A sum of squares for a p-wave superconductor on an open chain of six sites

The c are fermion operators, and n = c†c. The number of particles is free. Enclose the lowest eigenvalue E₀ of
  (a) H = (2c₂c₁ + 2c₃c₂ + c₄c₃ + 2c₅c₄ + 2c₆c₅ − c†₁c₂ − c†₂c₃ − c†₃c₄ − c†₄c₅ − c†₅c₆ + h.c.)
  (b) H = (c₂c₁ + 2c₃c₂ + 2c₄c₃ + 2c₅c₄ + c₆c₅ − 2c†₁c₂ − c†₂c₃ − 3c†₃c₄ − c†₄c₅ − 2c†₅c₆ + h.c.)

Bounds are rounded outwards (lower ones down, upper ones up). Unless stated otherwise, percentages come from the rounded numbers as printed.

(a) The aim is to write the energy as a constant plus squares A†A, whose means cannot be negative. H is unchanged by complex conjugation. Average the ground state over the group that this generates, and write ≃ between operators that then have equal means. Then H ≃ 4c₂c₁ + 4c₃c₂ + 2c₄c₃ + 4c₅c₄ + 4c₆c₅ − 2c†₁c₂ − 2c†₂c₃ − 2c†₃c₄ − 2c†₄c₅ − 2c†₅c₆. Take
  A₁ = 2c₄ − 2c₆ + c†₄ + 3c†₅ + c†₆
    A₁†A₁ = 11 + 3n₄ − 9n₅ + 3n₆ + (6c₅c₄ + 4c₆c₄ + 6c₆c₅ − 3c†₄c₅ − 5c†₄c₆ − 3c†₅c₆ + h.c.) ≃ 11 + 3n₄ − 9n₅ + 3n₆ + 12c₅c₄ + 8c₆c₄ + 12c₆c₅ − 6c†₄c₅ − 10c†₄c₆ − 6c†₅c₆
  A₂ = 6c₂ − 4c₃ − 3c†₁ + 3c†₂ + 5c†₃
    A₂†A₂ = 43 − 9n₁ + 27n₂ − 9n₃ + (18c₂c₁ − 12c₃c₁ + 42c₃c₂ + 9c†₁c₂ + 15c†₁c₃ − 39c†₂c₃ + h.c.) ≃ 43 − 9n₁ + 27n₂ − 9n₃ + 36c₂c₁ − 24c₃c₁ + 84c₃c₂ + 18c†₁c₂ + 30c†₁c₃ − 78c†₂c₃
  A₃ = c₃ − c₄ + c†₃ + c†₄
    A₃†A₃ = 2 + (2c₄c₃ − 2c†₃c₄ + h.c.) ≃ 2 + 4c₄c₃ − 4c†₃c₄
  A₄ = 5c₁ − 3c₂ − 3c₃ + 4c†₁ + 6c†₂
    A₄†A₄ = 52 + 9n₁ − 27n₂ + 9n₃ + (42c₂c₁ + 12c₃c₁ + 18c₃c₂ − 39c†₁c₂ − 15c†₁c₃ + 9c†₂c₃ + h.c.) ≃ 52 + 9n₁ − 27n₂ + 9n₃ + 84c₂c₁ + 24c₃c₁ + 36c₃c₂ − 78c†₁c₂ − 30c†₁c₃ + 18c†₂c₃
  A₅ = c₄ − 3c₅ + c₆ + 2c†₄ − 2c†₆
    A₅†A₅ = 8 − 3n₄ + 9n₅ − 3n₆ + (6c₅c₄ − 4c₆c₄ + 6c₆c₅ − 3c†₄c₅ + 5c†₄c₆ − 3c†₅c₆ + h.c.) ≃ 8 − 3n₄ + 9n₅ − 3n₆ + 12c₅c₄ − 8c₆c₄ + 12c₆c₅ − 6c†₄c₅ + 10c†₄c₆ − 6c†₅c₆
Let W = 5A₁†A₁ + A₂†A₂ + 15A₃†A₃ + A₄†A₄ + 5A₅†A₅, and compare it with the energy term by term:
operator | coefficient in W | in 30H
c†₁c₂ | 18 − 78 = −60 | −60
c†₂c₃ | −78 + 18 = −60 | −60
c†₃c₄ | 15·(−4) = −60 | −60
c†₄c₅ | 5·(−6) + 5·(−6) = −60 | −60
c†₅c₆ | 5·(−6) + 5·(−6) = −60 | −60
c₂c₁ | 36 + 84 = 120 | 120
c₃c₂ | 84 + 36 = 120 | 120
c₄c₃ | 15·4 = 60 | 60
c₅c₄ | 5·12 + 5·12 = 120 | 120
c₆c₅ | 5·12 + 5·12 = 120 | 120
n₄ | 5·3 + 5·(−3) = 0 | 0
c†₄c₆ | 5·(−10) + 5·10 = 0 | 0
c₆c₄ | 5·8 + 5·(−8) = 0 | 0
n₆ | 5·3 + 5·(−3) = 0 | 0
n₅ | 5·(−9) + 5·9 = 0 | 0
n₂ | 27 − 27 = 0 | 0
n₃ | −9 + 9 = 0 | 0
c₃c₁ | −24 + 24 = 0 | 0
n₁ | −9 + 9 = 0 | 0
c†₁c₃ | 30 − 30 = 0 | 0
1 | 5·11 + 43 + 15·2 + 52 + 5·8 = 220 | 0
So 30H ≃ W − 220. As ⟨W⟩ ≥ 0, E₀ ≥ −22/3 ≥ −7.3334.

For an upper bound, take the product (unnormalized; a ket lists its sites' occupations, and its own creation operators stand in the order of those sites):
  3|100⟩ + 2|010⟩ + 3|001⟩ − 4|111⟩ on sites 1, 2 and 3, with ⟨c†₁c₂⟩ = ⟨c†₂c₃⟩ = 3/19, ⟨c₂c₁⟩ = ⟨c₃c₂⟩ = −6/19
  3|100⟩ + 2|010⟩ + 3|001⟩ − 4|111⟩ on sites 4, 5 and 6, with ⟨c†₄c₅⟩ = ⟨c†₅c₆⟩ = 3/19, ⟨c₅c₄⟩ = ⟨c₆c₅⟩ = −6/19
The blocks are created one after another. Between two of them, hopping and pairing have mean 0, and densities are independent. This gives −8·(3/19) = −24/19 from the hopping and 16·(−6/19) = −96/19 from the pairing. So ⟨H⟩ = −120/19 ≤ −6.3157.

Hence −7.3334 ≤ E₀ ≤ −6.3157, a gap of 16% of the energy that the trial state gains by hopping and pairing (6.316). Numerically (uncertified) E₀ ≈ −7.2619, so the upper bound has 93% of the slack. Of the unrounded lower bound's slack in the ground state, in shares rounded to add up, the squares in turn hold 11%, 5%, 55%, 18%, 11%.

(b) Average as before. Then H ≃ 2c₂c₁ + 4c₃c₂ + 4c₄c₃ + 4c₅c₄ + 2c₆c₅ − 4c†₁c₂ − 2c†₂c₃ − 6c†₃c₄ − 2c†₄c₅ − 4c†₅c₆. Take
  A₁ = 6c₅ − 5c₆ − 3c†₄ + 3c†₅ + 4c†₆
    A₁†A₁ = 34 − 9n₄ + 27n₅ + 9n₆ + (18c₅c₄ − 15c₆c₄ + 39c₆c₅ + 9c†₄c₅ + 12c†₄c₆ − 42c†₅c₆ + h.c.) ≃ 34 − 9n₄ + 27n₅ + 9n₆ + 36c₅c₄ − 30c₆c₄ + 78c₆c₅ + 18c†₄c₅ + 24c†₄c₆ − 84c†₅c₆
  A₂ = c₁ − c₂ + c†₁ + c†₂
    A₂†A₂ = 2 + (2c₂c₁ − 2c†₁c₂ + h.c.) ≃ 2 + 4c₂c₁ − 4c†₁c₂
  A₃ = 2c₂ − 2c₄ + c†₂ + 4c†₃ + 3c†₄
    A₃†A₃ = 26 + 3n₂ − 16n₃ − 5n₄ + (8c₃c₂ + 8c₄c₂ + 8c₄c₃ − 4c†₂c₃ − 7c†₂c₄ − 12c†₃c₄ + h.c.) ≃ 26 + 3n₂ − 16n₃ − 5n₄ + 16c₃c₂ + 16c₄c₂ + 16c₄c₃ − 8c†₂c₃ − 14c†₂c₄ − 24c†₃c₄
  A₄ = 5c₄ − 3c₅ + 4c†₄ + 6c†₅ + 3c†₆
    A₄†A₄ = 61 + 9n₄ − 27n₅ − 9n₆ + (42c₅c₄ + 15c₆c₄ − 9c₆c₅ − 39c†₄c₅ − 12c†₄c₆ − 18c†₅c₆ + h.c.) ≃ 61 + 9n₄ − 27n₅ − 9n₆ + 84c₅c₄ + 30c₆c₄ − 18c₆c₅ − 78c†₄c₅ − 24c†₄c₆ − 36c†₅c₆
  A₅ = c₂ − 4c₃ + 3c₄ + 2c†₂ − 2c†₄
    A₅†A₅ = 8 − 3n₂ + 16n₃ + 5n₄ + (8c₃c₂ − 8c₄c₂ + 8c₄c₃ − 4c†₂c₃ + 7c†₂c₄ − 12c†₃c₄ + h.c.) ≃ 8 − 3n₂ + 16n₃ + 5n₄ + 16c₃c₂ − 16c₄c₂ + 16c₄c₃ − 8c†₂c₃ + 14c†₂c₄ − 24c†₃c₄
Let W = 3A₁†A₁ + 45A₂†A₂ + 11A₃†A₃ + 3A₄†A₄ + 11A₅†A₅:
operator | in W | in 90H
c†₁c₂ | 45·(−4) = −180 | −360
c†₂c₃ | 11·(−8) + 11·(−8) = −176 | −180
c†₃c₄ | 11·(−24) + 11·(−24) = −528 | −540
c†₄c₅ | 3·18 + 3·(−78) = −180 | −180
c†₅c₆ | 3·(−84) + 3·(−36) = −360 | −360
c₂c₁ | 45·4 = 180 | 180
c₃c₂ | 11·16 + 11·16 = 352 | 360
c₄c₃ | 11·16 + 11·16 = 352 | 360
c₅c₄ | 3·36 + 3·84 = 360 | 360
c₆c₅ | 3·78 + 3·(−18) = 180 | 180
n₅ | 3·27 + 3·(−27) = 0 | 0
n₆ | 3·9 + 3·(−9) = 0 | 0
c₆c₄ | 3·(−30) + 3·30 = 0 | 0
n₄ | 3·(−9) + 11·(−5) + 3·9 + 11·5 = 0 | 0
c†₄c₆ | 3·24 + 3·(−24) = 0 | 0
n₂ | 11·3 + 11·(−3) = 0 | 0
c†₂c₄ | 11·(−14) + 11·14 = 0 | 0
c₄c₂ | 11·16 + 11·(−16) = 0 | 0
n₃ | 11·(−16) + 11·16 = 0 | 0
1 | 3·34 + 45·2 + 11·26 + 3·61 + 11·8 = 749 | 0
So 90H ≃ W − 749 + 8c₃c₂ + 8c₄c₃ − 180c†₁c₂ − 4c†₂c₃ − 12c†₃c₄. As ⟨W⟩ ≥ 0 and products of n's have means in [0, 1] and the other terms in [−½, ½], E₀ ≥ (−749 − 4 − 4 − 90 − 2 − 6)/90 = −19/2 = −9.5.

For an upper bound, take the product:
  |10⟩ + |01⟩ on sites 1 and 2, with ⟨c†₁c₂⟩ = 1/2, ⟨c₂c₁⟩ = 0
  4|0000⟩ − 3|1100⟩ − 7|1010⟩ − 7|1001⟩ − 7|0110⟩ − 7|0101⟩ − 3|0011⟩ + 4|1111⟩ on sites 3, 4, 5 and 6, with ⟨c†₃c₄⟩ = ⟨c†₅c₆⟩ = 49/123, ⟨c†₄c₅⟩ = 7/41, ⟨c₄c₃⟩ = ⟨c₆c₅⟩ = −4/41, ⟨c₅c₄⟩ = −28/123
This gives −4·(1/2) − 10·(49/123) − 2·(7/41) = −778/123 from the hopping and 6·(−4/41) + 4·(−28/123) = −184/123 from the pairing. So ⟨H⟩ = −962/123 ≤ −7.8211.

Hence −9.5 ≤ E₀ ≤ −7.8211, a gap of 21% of the energy that the trial state gains by hopping and pairing (7.821). Numerically E₀ ≈ −8.8204, so the upper bound has 60% of the slack. The squares hold 4%, 1%, 17%, 4%, 17%, and the leftover terms 57%.